Tsirelson's bound for a Bell operator with 3 + 3 observables

Hermitian operators Aᵢ on one system and Bⱼ on another all square to 1. Let E₀ be the least mean of H over all such operators and all states. Does the bound for numbers ±1 still hold?
  (a) H = A₁(B₁ + 2B₂ + B₃) + A₂(2B₁ − 2B₃) + A₃(B₂ + 2B₃)
  (b) H = A₁(B₁ + B₂ + 2B₃) + A₂(B₁ − 2B₃) + A₃(B₂ − B₃)
  (c) H = A₁(3B₁ + B₂ + 2B₃) + A₂(3B₁ + 2B₃) + A₃(2B₂ − B₃)
  (d) H = A₁(B₁ + B₂ + B₃) + A₂(B₁ − B₃) + A₃(B₂ − B₃)

Bounds are rounded outwards (lower ones down, upper ones up). Percentages come from the rounded numbers as printed.

(a) Write H = Σ AᵢCᵢ. With numbers ±1, the best A's give −Σ|Cᵢ|, and B₁ = 1 loses nothing. The signs of the B's give Σ|Cᵢ| = 7 for +++, 7 for ++−, 1 for +−+, 9 for +−−. So classically H ≥ −9.

For operators, with braces for anticommutators,
  C₁² = 6 + 2{B₁, B₂} + {B₁, B₃} + 2{B₂, B₃}
  C₂² = 8 − 4{B₁, B₃}
  C₃² = 5 + 2{B₂, B₃}
Weights are chosen roughly in proportion to 1/√⟨Cᵢ²⟩ at a numerical minimum of ⟨H⟩. The anticommutators cancel or fit into squares: W = 4C₁² + 3C₂² + 4C₃² = 68 + 8{B₁, B₂} − 8{B₁, B₃} + 16{B₂, B₃} = 104 − [4(B₁ − 2B₂ + 2B₃)²] ≤ 104. As ⟨AᵢCᵢ⟩² ≤ ⟨Cᵢ²⟩, Cauchy–Schwarz gives ⟨H⟩² ≤ (1/4 + 1/3 + 1/4)·104 = 260/3, and E₀ ≥ −9.3095.

In a singlet, spin components along unit vectors a and b have the mean product −a·b, so an Aᵢ along Cᵢ gives minus its length. With Pauli matrices Z and X, take B₁ = Z, B₂ = X, B₃ = −(3/5)Z + (4/5)X. Then
  C₁ = (2/5)Z + (14/5)X, of length 2√2
  C₂ = (16/5)Z − (8/5)X, of length 8√5/5
  C₃ = −(6/5)Z + (13/5)X, of length √205/5
and ⟨H⟩ ≤ −9.2697, which breaks the classical bound.

Hence −9.3095 ≤ E₀ ≤ −9.2697, a gap of 15% of the trial state's violation of the classical bound (9.2697 − 9 = 0.2697).

(b) The signs of the B's give Σ|Cᵢ| = 5 for +++, 5 for ++−, 5 for +−+, 5 for +−−. So classically H ≥ −5.

For operators,
  C₁² = 6 + {B₁, B₂} + 2{B₁, B₃} + 2{B₂, B₃}
  C₂² = 5 − 2{B₁, B₃}
  C₃² = 2 − {B₂, B₃}
Then W = C₁² + C₂² + 2C₃² = 15 + {B₁, B₂} = 17 − [(B₁ − B₂)²] ≤ 17. So ⟨H⟩² ≤ (1 + 1 + 1/2)·17 = 85/2, and E₀ ≥ −√170/2 ≥ −6.5193.

Take B₁ = Z, B₂ = Z, B₃ = X. Then
  C₁ = 2Z + 2X, of length 2√2
  C₂ = Z − 2X, of length √5
  C₃ = Z − X, of length √2
and ⟨H⟩ = −3√2 − √5 ≤ −6.4787, which breaks the classical bound.

Hence −6.5193 ≤ E₀ ≤ −6.4787, a gap of 2.7% of the trial state's violation of the classical bound (6.4787 − 5 = 1.4787).

(c) The signs of the B's give Σ|Cᵢ| = 12 for +++, 6 for ++−, 12 for +−+, 2 for +−−. So classically H ≥ −12.

For operators,
  C₁² = 14 + 3{B₁, B₂} + 6{B₁, B₃} + 2{B₂, B₃}
  C₂² = 13 + 6{B₁, B₃}
  C₃² = 5 − 2{B₂, B₃}
Then W = 2C₁² + 2C₂² + 5C₃² = 79 + 6{B₁, B₂} + 24{B₁, B₃} − 6{B₂, B₃} = 129 − [2(−3B₁ + B₂ + 3B₃)² + 6(B₁ − B₃)²] ≤ 129. So ⟨H⟩² ≤ (1/2 + 1/2 + 1/5)·129 = 774/5, and E₀ ≥ −12.4419.

Take B₁ = Z, B₂ = X, B₃ = Z. Then
  C₁ = 5Z + X, of length √26
  C₂ = 5Z, of length 5
  C₃ = −Z + 2X, of length √5
and ⟨H⟩ = −5 − √5 − √26 ≤ −12.3350, which breaks the classical bound.

Hence −12.4419 ≤ E₀ ≤ −12.3350, a gap of 32% of the trial state's violation of the classical bound (12.335 − 12 = 0.335).

(d) The signs of the B's give Σ|Cᵢ| = 3 for +++, 5 for ++−, 3 for +−+, 3 for +−−. So classically H ≥ −5.

For operators,
  C₁² = 3 + {B₁, B₂} + {B₁, B₃} + {B₂, B₃}
  C₂² = 2 − {B₁, B₃}
  C₃² = 2 − {B₂, B₃}
Then W = C₁² + C₂² + C₃² = 7 + {B₁, B₂} = 9 − [(B₁ − B₂)²] ≤ 9. So ⟨H⟩² ≤ (1 + 1 + 1)·9 = 27, and E₀ ≥ −3√3 ≥ −5.1962.

Take B₁ = Z, B₂ = Z, B₃ = −(1/2)Z − (√3/2)X. Then
  C₁ = (3/2)Z − (√3/2)X, of length √3
  C₂ = (3/2)Z + (√3/2)X, of length √3
  C₃ = (3/2)Z + (√3/2)X, of length √3
and ⟨H⟩ = −3√3 ≤ −5.1961, which breaks the classical bound. The bounds meet, so E₀ = −3√3 ≈ −5.1962.